Gap of an XYZ ferromagnet at its factorizing field on the triangular lattice with a site on every edge

Spins ½ sit on the triangular lattice with a site on every edge (each corner site has 6 neighbours; each edge site has 2 neighbours). H sums a term h over the bonds: P + (1/2)Q, where P projects on 3|↑↑⟩ − 5|↓↓⟩ and Q on the singlet. Bound the least nonzero level Δ in the limit of large tori.

All bounds are rounded outwards (lower ones down, upper ones up). The percentage width comes from the printed bounds.

In Pauli matrices, h = 3/8 − (47/136)XX′ + (13/136)YY′ + (1/8)ZZ′ − (2/17)(Z + Z′). The two uniform products of |↑⟩ ± (√15/5)|↓⟩ have zero energy, and overlap by 1/4 per site.

Upper bounds. Call one ground state's spin 0 and the orthogonal spin 1. Then h gives 01 the energy 47/68 and 11 the energy 2/17, with amplitude 13/68 for 01 ↔ 10 and −√15/17 for 01 ↔ 11. Waves of a few flips become orthogonal to both ground states on large tori. One flip spread evenly over all sites costs 3 × 15/17 = 45/17. The normalized uniform waves of one flip on corner sites, one flip on edge sites and two on bonds have the matrix [[141/34,13√3/34,−3√10/17], [13√3/34,47/34,−√30/17], [−3√10/17,−√30/17,145/34]], whose lowest level gives Δ ≤ 1.22. The best one-flip Bloch wave found gives Δ ≤ 1.24. Bloch waves of all configurations within 1 move of one flip (10 per cell, 0.02 s) give 1.22, and 99.6% of the best one's weight is on single flips. Allowing up to 5 moves gains nothing in the first 3 digits.

Lower bounds come from H² ≥ γH. In H², products of disjoint bonds are ≥ 0, and adjacent ones obey {h,h′} ≥ −c(h + h′), with c set by the worse parity sector of three spins:
on ↓↑↑, ↑↓↑, ↑↑↓, ↓↓↓: h + h′ = [[35,−17,0,−30], [−17,34,−17,0], [0,−17,35,−30], [−30,0,−30,100]]/68, {h,h′} = [[612,−595,1189,−2010], [−595,578,−595,1020], [1189,−595,612,−2010], [−2010,1020,−2010,5000]]/4624, c = 0.2424 ≤ 0.243
Also (1/2)h ≤ h² ≤ h. So each bond is left with γ = 1/2 − 6 × 0.243 ≈ −0.96, which proves nothing.

Knabe's argument squares the star of bonds at each site, which counts each adjacent pair once and each h² twice. The star of 6 at corner sites has gap ≥ 0.617 and the star of 2 at edge sites has gap ≥ 0.507 (a root of 68x² − 137x + 52). Then each bond is left with γ = 0.617 + 0.507 − 1, and Δ ≥ 0.124.
The hexagons of bonds have gap ≥ 0.853. Square each instead, with weight 1/2 so that no product is overcounted, correct the count of h², and pay c for the adjacent pairs left over. Then each bond is left with γ = 1 × 0.853 − 4 × 0.243 ≈ −0.12, which proves nothing.

A semidefinite program instead splits H² − γH, sharing out its nearby products and each P and Q among clusters so that every cluster's operator is ≥ 0:
clusters added | shapes so far | unknown weights | Δ ≥ | seconds
three connected sites | 2 | 4 | fails (≈ −0.70) | 0.01
a site with its neighbours and all their mutual bonds | 3 | 7 | 0.409 | 0.08
loops of 6 sites | 4 | 13 | 0.715 | 0.1
all connected sets of 4 | 7 | 34 | 0.877 | 0.1
all connected sets of 5 | 19 | 147 | 0.999 | 0.4
Without the products of disjoint bonds, the last row would give 0.429.

So 0.999 ≤ Δ ≤ 1.22, a width of 18% of the upper bound.